Weighted clusters for the spin-1/2 Heisenberg model on a planar tiling (3².4⁴; 3.4²; 4⁴), J = (1, 0.6, −0.5, 0.5)

Spins 1/2 sit on an infinite planar tiling with the polygons (3².4⁴; 3.4²; 4⁴) around its vertices. Its 2D cell has ten sites (A1 to A4, B1, B2, C1 to C4), and B2(0,−1) is B2 shifted by (0,−1) cells. Each cell's 22 bonds form four symmetry classes:
class 1, J₁ = 1: A1–B1, A1–B2, A2–B1, A2–B2(0,−1), A3–B1(0,1), A3–B2(1,0), A4–B1(−1,0), A4–B2 (making a connected net)
class 2, J₂ = 0.6: A1–A3, A2–A4 (making dimers)
class 3, J₃ = −0.5: A1–C1, A2–C2(0,−1), A3–C3(1,1), A4–C4(−1,0) (making dimers)
class 4, J₄ = 0.5: A1–C2, A1–C4, A2–C1, A2–C3, A3–C2, A3–C4, A4–C1, A4–C3 (making squares)
H = Σ J Sᵢ·Sⱼ counts each bond once, with ħ = 1. Bound the ground-state energy per site, e.

Bounds are rounded outwards (lower ones down, upper ones up), and a tiny safety margin can shift even round values. Unless stated otherwise, gaps and percentages come from the printed numbers.

Let c₁, c₂, c₃, c₄ be the means of ⟨S·S⟩ over each class. Then e = 0.8 c₁ + 0.12 c₂ − 0.2 c₃ + 0.4 c₄. Adding angular momenta shows −c₃ ≥ −1/4 on a bond, 4c₁ ≥ −3/2 on a four-arm star (B1, A1, A2, A3(0,−1), A4(1,0)), 2c₁ + 2c₄ ≥ −3/2 on a four-arm star (A1, B1, B2, C2, C4) and c₂ + 2c₄ ≥ −3/4 on a triangle (A1, A3, C2). Multiplying by 0.2, 0.16, 0.08 and 0.12 and summing gives e ≥ −0.5000.

Any state bounds e from above. These repeat a unit along the given cell vectors, perhaps with commuting or disjoint gates on top, so that interval arithmetic can evaluate them on the infinite lattice.
optimized unit | repeated by | e ≤
20 unentangled spins | (1,1) (1,−1) | −0.2298
ten spins with 22 commuting gates exp(−iθSᶻSᶻ), one a bond, in local axes | (1,0) (0,1) | −0.3414
one 10-site cluster | (1,0) (0,1) | −0.3181
one 10-site cluster joined by two 4-site gates | (1,0) (0,1) | −0.3496

For Anderson's cluster bound, spread one cell's total couplings, 8 for c₁, 1.2 for c₂, −2 for c₃ and 4 for c₄, over the matching terms in a cluster, to make an operator W. Averaged over its symmetry copies, ⟨W⟩ = 10e in the ground state, so e ≥ λ/10 for its lowest eigenvalue λ. The weights can be tuned, and other terms added with weights that cancel over equivalent places, since neither changes that average. These are six of 47 clusters tried with tuned weights, each the best trade-off of bound and simplicity in its size range, except V, picked as a weaker contrast:
I, a class-1 bond with five of its eight neighbours: A1, B1, C4, A4(1,0), C1, A2, A3
II, a class-1 bond with seven of its eight neighbours: A1, B1, C4, A4(1,0), C1, A2, A3, C2, A3(0,−1)
III, a class-1 bond with its eight neighbours and one further site: A1, B1, C4, A4(1,0), C1, A2, A3, C2, B2, A3(0,−1), B2(1,0)
IV, a class-1 bond with its eight neighbours and three further sites: A1, B1, C4, A4(1,0), C1, A2, A3, C2, B2, A4, A3(0,−1), C3(1,0), B2(1,0)
V, B1 with its four neighbours and eight further sites: B1, A1, A2, A3(0,−1), A4(1,0), C1, C4, C2(0,−1), C3(1,0), A3, A4, A1(0,−1), A2(1,0)
VI, a class-2 bond with its eight neighbours and six further sites: A1, A3, C2, C4, C1, C3(1,1), A2(0,1), A4(1,0), B1, B2, B1(0,1), B2(1,0), A2, A4, A2(1,1), A4(1,1)

The table has certified lower bounds on e, with the number of free weights in brackets. The gap is from a row's best bound to the best trial state's energy, relative to that energy's magnitude, 0.3496.
cluster | sites | bonds by class | equal weights | tuned weights | added pair terms | added four-site terms | gap | seconds
I | 7 | 3+1+2+3 | −0.4970 | −0.4578 (5) | −0.4547 (8) | −0.4537 (12) | 30% | 0.1
II | 9 | 4+1+2+5 | −0.4476 | −0.4247 (8) | −0.4041 (17) | −0.4005 (68) | 15% | 1
III | 11 | 7+1+2+5 | −0.4604 | −0.4061 (11) | −0.3868 (31) | not run | 11% | 0.9
IV | 13 | 8+2+3+7 | −0.4416 | −0.3984 (16) | −0.3839 (49) | not run | 9.8% | 9
V | 13 | 4+4+4+8 | −0.4601 | −0.4169 (1) | −0.4131 (3) | not run | 18% | 2
VI | 16 | 12+3+4+8 | −0.4311 | −0.3990 (5) | −0.3929 (9) | not run | 12% | 25
On IV, tuned weights close 47% of the gap from −0.4416 and added pair terms 16%. The 11 sites of III beat the 13 of V by 0.0263.

Number the sites of VI from 1 to 16. Each row's terms share its weight evenly.
for | terms | equal weight | mean in a ground state of that W | tuned weight
c₁ | 1–9, 1–10, 2–11, 2–12 | 8/3 | −0.182 | 4.81
c₁ | 7–10, 7–11, 8–9, 8–12 | 8/3 | −0.413 | 1.89
c₁ | 9–13, 10–14, 11–16, 12–15 | 8/3 | −0.459 | 1.3
c₂ | 1–2 | 0.4 | 0.205 | 1.06
c₂ | 13–14, 15–16 | 0.8 | 0.109 | 0.14
c₃ | 1–5, 2–6 | −1 | 0.023 | −0.66
c₃ | 3–7, 4–8 | −1 | −0.006 | −1.34
c₄ | 1–3, 1–4, 2–3, 2–4 | 2 | −0.435 | 3.74
c₄ | 5–13, 5–14, 6–15, 6–16 | 2 | −0.392 | 0.26
Equal weights let c₁ be −0.459 on 9–13 but −0.182 on the equivalent 1–9. Tuning gives these two terms the weights 0.33 and 1.2, and both means become −0.363 in a mixture of the tuned W's lowest states. For total Sᶻ = 0, 1, 2, 3, 4, W's lowest levels are −3.9897, −3.9897, −3.9897, −3.8355, −3.6067, and no other sector goes below the least of them. With these rounded weights, interval Cholesky factorization proves W ≥ −3.9897, so e ≥ −0.3990.

That optimum still tells apart operators that the lattice makes equivalent. Added terms equalize the sets (a), (b) and (c) in turn, each the best of up to four tried, using three of the four further free weights.
set | added terms | mean just before its turn | weight
(a) | S·S on 1–7, 1–8, 2–7, 2–8 | 0.116 | −0.93
(a) | S·S on 1–13, 1–14, 2–15, 2–16 | 0.152 | 0.93
(b) | S·S on 3–10, 3–11, 4–9, 4–12 | 0.131 | 0.91
(b) | S·S on 5–9, 5–10, 6–11, 6–12 | 0.079 | −0.91
(c) | S·S on 1–11, 1–12, 2–9, 2–10 | −0.082 | 0.59
(c) | S·S on 9–14, 10–13, 11–15, 12–16 | −0.142 | −0.59
The nine earlier weights are now 5.3, 1.4, 1.3, 1.3, −0.1, −0.88, −1.12, 4.07, −0.07. With this rounding, W ≥ −3.9287, so e ≥ −0.3929, a gain of 0.0061. With unrounded weights, the three steps bring 40%, 31% and 29% of the gain.

The best lower bound is the table's entry for IV with added pair terms, whose certificate isn't printed. So −0.3839 ≤ e ≤ −0.3496, which is 0.1198 to 0.1541 below the unentangled state's −0.2298. Diagonalizing 20 sites with periods (1,1) (1,−1) gives an uncertified −0.3642.
uncertified mean | optimum of cluster IV | best trial state | difference × coefficient in e
c₁ | −0.3284 | −0.3109 | 0.0140
c₂ | 0.0914 | 0.1795 | 0.0106
c₃ | 0.0048 | −0.1003 | 0.0210
c₄ | −0.3278 | −0.3564 | −0.0114
The last column adds up to 0.0342, which differs from cluster IV's gap of 0.0343 owing to rounding.

Retuning cluster IV, without added terms, at other values of J₂ gives these bounds, beside its uncertified means:
J₂ | e ≥ | c₁ | c₂ | c₃ | c₄
0 | −0.4180 | −0.33 | 0.21 | 0.002 | −0.38
0.2 | −0.4101 | −0.33 | 0.19 | 0.01 | −0.37
0.4 | −0.4033 | −0.34 | 0.15 | 0.01 | −0.36
0.8 | −0.3968 | −0.33 | −0.03 | 0.05 | −0.29
1 | −0.4020 | −0.32 | −0.23 | 0.11 | −0.19
1.4 | −0.4292 | −0.31 | −0.41 | 0.15 | −0.09
Used as a trial state at another J₂, the original ground state has energy e + (0.2 c₂)(J₂ − 0.6), which can't be below that row's bound. Since e ≤ −0.3496, J₂ = 1.4 gives c₂ ≥ (−0.4292 + 0.3496)/0.16 ≥ −0.498.